Where Temple's bound loses for ¹Σ⁺, ³Σ⁺ and ³Π in LiHe₂H⁶⁺ (line with spacings R, 2R/3 and R, R = 1.25 bohr)

Two electrons move in the continuum around fixed nuclei: He(1), Li, He(2) and H lie on a line in that order, with spacings R, 2R/3 and R, where R = 1.25. In atomic units Ĥ = h₁ + h₂ + 1/r₁₂, with h = −∇²/2 − 2/r_He(1) − 3/r_Li − 2/r_He(2) − 1/r_H. Energies omit the nuclear repulsion, 6/0.8333 + 2/1.25 + 6/1.25 + 3/2.0833 + 4/2.0833 + 2/3.3333 ≈ 17.560. The point group is C∞v, of whose rotations about the z axis only multiples of 45° are used to sort the states. In each of the sectors ¹Σ⁺ (totally symmetric), ³Σ⁺ and ³Π (transforming like x), the levels are E₀ ≤ E₁ ≤ …, with each multiplet counted once. How is a trial function's residual spread over kinetic energy, and what does weighting it gain?

Bounds are rounded outwards (lower ones and ρ down, upper ones up), and gaps and percentages come from the printed numbers. Gaps, w and w·m are rounded up, and shares of ‖r‖² down.

Certified lower bounds on the levels of h include −9.101 (1σ), −6.163 (2σ), −5.173 (3σ), −4.374 (1π), −3.521 (4σ), −3.095 (2π) and −2.456 (3π). Their sums bound the levels of Ĥ, as the repulsion is positive. Bazley's projection, 1/r₁₂ ≥ (Q r₁₂ Q)⁻¹ with Q spanned by the pairs of 23 orbitals, restores part of it:

sector | some low configurations without repulsion | Bazley's E₀ ≥ | Bazley's E₁ ≥
¹Σ⁺ | (1σ)² −18.202, 1σ 2σ −15.264, 1σ 3σ −14.274 | −16.614 | −14.149
³Σ⁺ | 1σ 2σ −15.264, 1σ 3σ −14.274, 1σ 4σ −12.622 | −14.389 | −13.506
³Π | 1σ 1π −13.475, 1σ 2π −12.196, 1σ 3π −11.557 | −12.624 | −11.578

For a normalized ψ of K symmetrized correlated Gaussians, λ = ⟨Ĥ⟩ is an upper bound and r = (Ĥ − λ)ψ is the residual. If λ < ρ ≤ E₁, then (Ĥ − E₀)(Ĥ − ρ) ≥ 0, which gives Temple's E₀ ≥ λ − ‖r‖²/(ρ − λ). Even with half its kinetic energy, h is certified to stay above −14.8. So with T the electrons' kinetic energy and any s > 0, Ĥ + c ≥ (T + s)/2 for c = 29.6 + s/2. Dividing the product by Ĥ + c discounts the residual's short wavelengths, and gives the weighted bound E₀ ≥ λ − μ(ρ + c)/(ρ − λ) for a certified μ ≥ 2⟨r|(T + s)⁻¹|r⟩. Both norms are rounded up far enough to cover the rounding of λ.

Both norms come from m(t) = ⟨r|exp(−tT)|r⟩, in which kinetic energies above about 1/t are damped: ‖r‖² = m(0), and μ must be at least 2∫exp(−st)m(t)dt over t > 0. That integrand is convex, so trapezoids overestimate it, and any μ ≥ Σ w·m will do. The weight w is exp(−st) times the lengths of the intervals beside t, with 2/s for the unbounded one. Each sector's first table has m for several bases, and that sum for the largest, all rounded up. Its second compares some smaller bases' gaps with their error, estimated by the height δ of their λ above the best one.

¹Σ⁺ has ρ = −14.149, s = 5 and c = 32.1:

t | m, K = 16 | m, K = 64 | m, K = 256 | w | w·m
0 | 13.4 | 2.45 | 0.443 | 1.00×10⁻⁶ | 4.43×10⁻⁷
1×10⁻⁶ | not computed | not computed | 0.0449 | 5.00×10⁻⁶ | 2.25×10⁻⁷
5×10⁻⁶ | not computed | not computed | 0.0162 | 1.90×10⁻⁵ | 3.08×10⁻⁷
2×10⁻⁵ | not computed | 0.516 | 0.00648 | 9.50×10⁻⁵ | 6.16×10⁻⁷
0.0001 | 5.45 | 0.215 | 0.00203 | 0.000480 | 9.75×10⁻⁷
0.0005 | 2.15 | 0.0634 | 0.000593 | 0.00190 | 1.13×10⁻⁶
0.002 | 0.840 | 0.0222 | 0.000204 | 0.00941 | 1.92×10⁻⁶
0.01 | 0.214 | 0.00583 | 4.78×10⁻⁵ | 0.0457 | 2.19×10⁻⁶
0.05 | 0.0422 | 0.000897 | 6.47×10⁻⁶ | 0.148 | 9.58×10⁻⁷
0.2 | 0.00543 | 0.000102 | 7.14×10⁻⁷ | 0.203 | 1.45×10⁻⁷

The sum is at most 8.91×10⁻⁶. With μ = 8.91×10⁻⁶ and λ = −16.4905774 the gap is 8.91×10⁻⁶·17.951/2.3415774 ≤ 0.0000684, against Temple's 0.443/2.3415774 ≤ 0.190. So E₀ ∈ [−16.4906458, −16.4905774].

K | λ | δ | ‖r‖² | μ | Temple gap/δ | weighted gap/δ
4 | −16.322 | 0.169 | 27.5 | 0.266 | 75 | 13
8 | −16.430 | 0.0606 | 21.0 | 0.123 | 152 | 16
16 | −16.475 | 0.0156 | 13.4 | 0.0332 | 369 | 16
32 | −16.4877 | 0.00288 | 6.30 | 0.00699 | 935 | 19
64 | −16.49021 | 0.000367 | 2.45 | 0.000951 | 2851 | 20

³Σ⁺ has ρ = −13.506, s = 5 and c = 32.1:

t | m, K = 16 | m, K = 64 | m, K = 256 | w | w·m
0 | 14.3 | 3.74 | 0.634 | 5.00×10⁻⁶ | 3.17×10⁻⁶
5×10⁻⁶ | not computed | not computed | 0.0541 | 2.00×10⁻⁵ | 1.09×10⁻⁶
2×10⁻⁵ | not computed | not computed | 0.0189 | 9.50×10⁻⁵ | 1.80×10⁻⁶
0.0001 | not computed | 0.463 | 0.00560 | 0.000480 | 2.69×10⁻⁶
0.0005 | 4.23 | 0.167 | 0.00178 | 0.00190 | 3.39×10⁻⁶
0.002 | 1.66 | 0.0629 | 0.000612 | 0.00941 | 5.76×10⁻⁶
0.01 | 0.521 | 0.0158 | 0.000154 | 0.0457 | 7.04×10⁻⁶
0.05 | 0.107 | 0.00261 | 2.06×10⁻⁵ | 0.148 | 3.05×10⁻⁶
0.2 | 0.0129 | 0.000270 | 1.81×10⁻⁶ | 0.203 | 3.68×10⁻⁷

The sum is at most 2.84×10⁻⁵. With μ = 2.84×10⁻⁵ and λ = −14.367179 the gap is 2.84×10⁻⁵·18.594/0.861179 ≤ 0.000614, against Temple's 0.634/0.861179 ≤ 0.737. So E₀ ∈ [−14.367793, −14.367179].

K | λ | δ | ‖r‖² | μ | Temple gap/δ | weighted gap/δ
2 | −13.582 | 0.785 | 33.6 | 0.833 | 563 | 260
4 | −13.975 | 0.392 | 29.2 | 0.512 | 159 | 52
8 | −14.227 | 0.140 | 24.5 | 0.268 | 243 | 49
16 | −14.330 | 0.0372 | 14.3 | 0.0734 | 467 | 45

³Π has ρ = −11.578, s = 10 and c = 34.6 (its Gaussians also reach ³Φ, which Bazley's bound puts above −11.341):

t | m, K = 16 | m, K = 64 | m, K = 256 | w | w·m
0 | 8.06 | 2.39 | 0.421 | 5.00×10⁻⁶ | 2.11×10⁻⁶
5×10⁻⁶ | not computed | not computed | 0.0350 | 2.00×10⁻⁵ | 7.00×10⁻⁷
2×10⁻⁵ | not computed | 0.580 | 0.0156 | 9.50×10⁻⁵ | 1.49×10⁻⁶
0.0001 | 3.41 | 0.179 | 0.00596 | 0.000480 | 2.87×10⁻⁶
0.0005 | 1.27 | 0.0591 | 0.00230 | 0.00190 | 4.37×10⁻⁶
0.002 | 0.495 | 0.0222 | 0.000934 | 0.00932 | 8.71×10⁻⁶
0.01 | 0.161 | 0.00634 | 0.000285 | 0.0435 | 1.24×10⁻⁵
0.05 | 0.0354 | 0.00112 | 5.20×10⁻⁵ | 0.116 | 6.04×10⁻⁶
0.2 | 0.00429 | 0.000115 | 6.07×10⁻⁶ | 0.0474 | 2.88×10⁻⁷

The sum is at most 3.90×10⁻⁵. With μ = 3.90×10⁻⁵ and λ = −12.602525 the gap is 3.90×10⁻⁵·23.022/1.024525 ≤ 0.000877, against Temple's 0.421/1.024525 ≤ 0.411. So E₀ ∈ [−12.603402, −12.602525].

K | λ | δ | ‖r‖² | μ | Temple gap/δ | weighted gap/δ
1 | −11.812 | 0.791 | 23.0 | 0.914 | 124 | 114
2 | −12.284 | 0.319 | 23.1 | 0.373 | 103 | 38
4 | −12.460 | 0.143 | 17.0 | 0.159 | 135 | 29
8 | −12.557 | 0.0455 | 11.6 | 0.0649 | 260 | 34
16 | −12.590 | 0.0125 | 8.06 | 0.0208 | 637 | 38

At most 2.72 m(t) of ‖r‖² can lie at kinetic energies T < 1/t, so the rest lies higher. That share is shown for the largest basis, using a lower bound on its ‖r‖². The table also gives the factors by which the error and the two norms fall as K grows, and the enclosure's width relative to the ionization energy (the ion's ground energy, from a separate trial function, less this level's upper bound: −9.100 + 16.490 = 7.390 for ¹Σ⁺, −9.100 + 14.367 = 5.267 for ³Σ⁺, −9.100 + 12.602 = 3.502 for ³Π).

sector | share of ‖r‖² | K | δ falls by | μ by | ‖r‖² by | width | seconds for the largest basis
¹Σ⁺ | 1 − 2.72·0.0449/0.441 ≥ 72% at T > 1000000 | 16 → 64 | 43 | 35 | 5.5 | 0.00093% | 55
³Σ⁺ | 1 − 2.72·0.0541/0.633 ≥ 76% at T > 200000 | 4 → 16 | 11 | 7.0 | 2.0 | 0.012% | 55
³Π | 1 − 2.72·0.0350/0.418 ≥ 77% at T > 200000 | 4 → 16 | 11 | 7.6 | 2.1 | 0.025% | 84